Weighted clusters for the spin-1/2 J–Q model on the martini lattice with the short diagonals of its nonagons, J = (1, 0.5, 0.4, 0.3), Q = 5

Spins 1/2 sit on the infinite martini lattice with the short diagonals of its nonagons. Its 2D cell has four sites (A, B1 to B3), and B1(0,1) is B1 shifted by (0,1) cells. Each cell's 15 bonds form four symmetry classes:
class 1, J₁ = 1: B1–B2, B1–B3, B2–B3 (making triangles)
class 2, J₂ = 0.5: A–B1(0,1), A–B2(1,0), A–B3 (making three-arm stars)
class 3, J₃ = 0.4: B1–B2(1,−1), B1–B3(0,−1), B2–B3(−1,0) (short diagonals, making triangles)
class 4, J₄ = 0.3: A–B1, A–B1(1,0), A–B2, A–B2(0,1), A–B3(1,0), A–B3(0,1) (short diagonals, making a connected net)
H = Σ J Sᵢ·Sⱼ − Q Σ R counts each bond once, with Q = 5 and ħ = 1. Each cell has a term R on the rings A–B1–B3–B1(0,1), A–B1(0,1)–B2(1,0)–B1(1,0), A–B2–B3–B2(1,0), A–B2(0,1)–B1(0,1)–B2(1,0), A–B3–B1(0,1)–B3(0,1) and A–B3–B2(1,0)–B3(1,0). On a ring 1–2–3–4, R = Π₁₂Π₃₄ + Π₁₄Π₂₃, with the singlet projector Πᵢⱼ = 1/4 − Sᵢ·Sⱼ. Bound the ground-state energy per site, e.

Bounds are rounded outwards (lower ones down, upper ones up). Unless stated otherwise, gaps and percentages come from the printed numbers.

Let c₁, c₂, c₃, c₄ be the means of ⟨S·S⟩ over each class and r that of ⟨R⟩ over the rings. Then e = 0.75 c₁ + 0.375 c₂ + 0.3 c₃ + 0.45 c₄ − 7.5 r. One bond has S·S = −3/4, 1/4 at total spin 0, 1, with levels −0.75, 0.25 in class 1; −0.375, 0.125 in class 2; −0.3, 0.1 in class 3; −0.225, 0.075 in class 4. R lies between 0 and 3/2. Term by term, e ≥ −(3/4) × 0.75 − (3/4) × 0.375 − (3/4) × 0.3 − (3/2) × 0.225 − (3/2) × 7.5 > −12.6563.

Any state bounds e from above. These repeat a unit along the given cell vectors, perhaps with commuting or disjoint gates on top, so that interval arithmetic can evaluate them on the infinite lattice.
optimized unit | repeated by | e ≤
twelve unentangled spins | (1,1) (1,−2) | −2.6562
one 16-site and one 8-site cluster | (3,−3) (1,1) | −3.6596
one 16-site and one 8-site cluster joined by five 4-site gates | (3,−3) (1,1) | −4.1293

For Anderson's cluster bound, spread one cell's total couplings, 3 for c₁, 1.5 for c₂, 1.2 for c₃, 1.8 for c₄ and −30 for r, over the matching terms in a cluster, to make an operator W. Averaged over its symmetry copies, ⟨W⟩ = 4e in the ground state, so e ≥ λ/4 for its lowest eigenvalue λ. The weights can be tuned, and other terms added with weights that cancel over equivalent places, since neither changes that average. These are five of 46 clusters tried with tuned weights, each the best trade-off of bound and simplicity in its size range, except V, picked as a weaker contrast:
I, B1 with three of its seven neighbours and two further sites: B1, A(0,−1), B3(0,−1), B2(1,−1), B2(0,−1), B3(1,−1)
II, A with seven of its nine neighbours: A, B1(0,1), B3, B2(1,0), B2(0,1), B3(0,1), B1, B1(1,0)
III, a triangle with eight of its eleven neighbours: A, B1, B3, B2, B2(1,0), B1(0,1), A(0,−1), A(−1,0), B1(1,0), B3(1,0), B3(0,−1)
IV, a triangle with ten of its eleven neighbours: A, B1, B3, B2, B2(1,0), B1(0,1), A(0,−1), A(−1,0), B2(1,−1), B3(0,−1), B1(1,0), B3(1,0), B3(0,1)
V, a tetrahedron with eight of its twelve neighbours and one further site: A, B3, B1(0,1), B2(1,0), B1, B1(1,0), B2, B3(1,0), A(0,−1), A(1,−1), B1(1,−1), A(1,0), A(−1,0)

The table has certified lower bounds on e, with the number of free weights in brackets. The gap is from a row's best bound to the best trial state's energy, relative to 3.1918, that state's depth below the infinite-temperature energy −0.9375.
cluster | sites | bonds by class | equal weights | tuned weights | added pair terms | added four-site terms | gap | seconds
I | 6 | 2+3+3+2 | −7.7476 | −5.1471 (2) | none free | −5.1182 (3) | 31% | <0.1
II | 8 | 5+3+3+4 | −6.1389 | −4.9388 (6) | −4.9335 (8) | −4.9090 (28) | 24% | 0.2
III | 11 | 6+6+4+8 | −6.8455 | −4.7514 (24) | −4.7210 (41) | not run | 19% | 2
IV | 13 | 7+7+6+9 | −5.7529 | −4.6461 (31) | −4.5881 (64) | not run | 14% | 10
V | 13 | 6+7+3+14 | −6.1718 | −4.9669 (13) | −4.8678 (26) | not run | 23% | 4
On IV, tuned weights close 68% of the gap from −5.7529 and added pair terms 3.6%. The 11 sites of III beat the 13 of V by 0.1468.

Number the sites of II from 1 to 8. Each row's terms share its weight evenly.
for | terms | equal weight | mean in a ground state of that W | tuned weight
c₁ | 2–5, 2–6 | 1.2 | 0.006 | 2.31
c₁ | 3–7, 4–8 | 1.2 | −0.675 | 0.63
c₁ | 5–6 | 0.6 | −0.708 | 0.06
c₂ | 1–2 | 0.5 | −0.640 | −4.63
c₂ | 1–3, 1–4 | 1 | 0.159 | 6.13
c₃ | 2–3, 2–4 | 0.8 | −0.213 | −7.46
c₃ | 3–4 | 0.4 | 0.004 | 8.66
c₄ | 1–5, 1–6 | 0.9 | −0.007 | 0.4
c₄ | 1–7, 1–8 | 0.9 | −0.207 | 1.4
r | 1–3–2–6, 1–5–2–4 | −15 | 0.208 | −14.89
r | 1–2–4–8, 1–7–3–2 | −15 | 1.312 | −15.11
Equal weights let r be 0.208 on 1–3–2–6 but 1.312 on the equivalent 1–2–4–8. Tuning gives these two terms the weights −7.4 and −7.6, and both means become 0.617 in a mixture of the tuned W's lowest states. For total Sᶻ = 0, 1, 2, 3, 4, W's lowest levels are −19.7604, −19.7531, −19.7503, −6.6131, 1.8750. With these rounded weights, interval Cholesky factorization proves W ≥ −19.7604, so e ≥ −4.9401. The table's −4.9388 comes from a separate certificate, with the weights tuned to seven decimals.

That optimum still tells apart operators that the lattice makes equivalent. Added terms equalize the sets (a) and (b) in turn.
set | added terms | mean just before its turn | weight
(a) | S·S on 3–5, 4–6 | 0.159 | −2.22
(a) | S·S on 3–8, 4–7 | 0.177 | 2.22
(b) | S·S on 2–7, 2–8 | −0.019 | 0.59
(b) | S·S on 3–6, 4–5 | −0.036 | −0.59
The eleven earlier weights are now 1.75, 1.01, 0.24, −4.32, 5.82, −7.61, 8.81, −0.08, 1.88, −15.48, −14.52. With this rounding, W ≥ −19.7351, so e ≥ −4.9338, a gain of 0.0063. With unrounded weights, the two steps bring 71% and 29% of the gain. The table's −4.9335 comes from a separate certificate, with the weights tuned to seven decimals.

The best lower bound is the table's entry for IV with added pair terms, whose certificate isn't printed. So −4.5881 ≤ e ≤ −4.1293, which is 1.4731 to 1.9319 below the unentangled state's −2.6562. Diagonalizing 12 sites with periods (1,1) (1,−2) gives an uncertified −4.5362.
uncertified mean | optimum of cluster IV | best trial state | difference × coefficient in e
c₁ | −0.1968 | −0.2415 | −0.0335
c₂ | −0.1620 | −0.1947 | −0.0123
c₃ | −0.1310 | −0.0576 | 0.0220
c₄ | −0.0912 | −0.0300 | 0.0275
r | 0.5733 | 0.5126 | 0.4553
The last column adds up to 0.4590, which differs from cluster IV's gap of 0.4588 owing to rounding.

Retuning cluster IV, without added terms, at other values of Q gives these bounds, beside some of its uncertified means:
Q | e ≥ | r
2 | −2.0343 | 0.58
3 | −2.9041 | 0.58
4 | −3.7749 | 0.58
6 | −5.5176 | 0.58
7 | −6.3892 | 0.58
9 | −8.1326 | 0.58
Used as a trial state at another Q, the original ground state has energy e + (−1.5 r)(Q − 5), which can't be below that row's bound. Since e ≤ −4.1293, Q = 9 gives r ≤ (−8.1326 + 4.1293)/(−6) ≤ 0.668 and Q = 2 gives r ≥ (−2.0343 + 4.1293)/4.5 ≥ 0.465.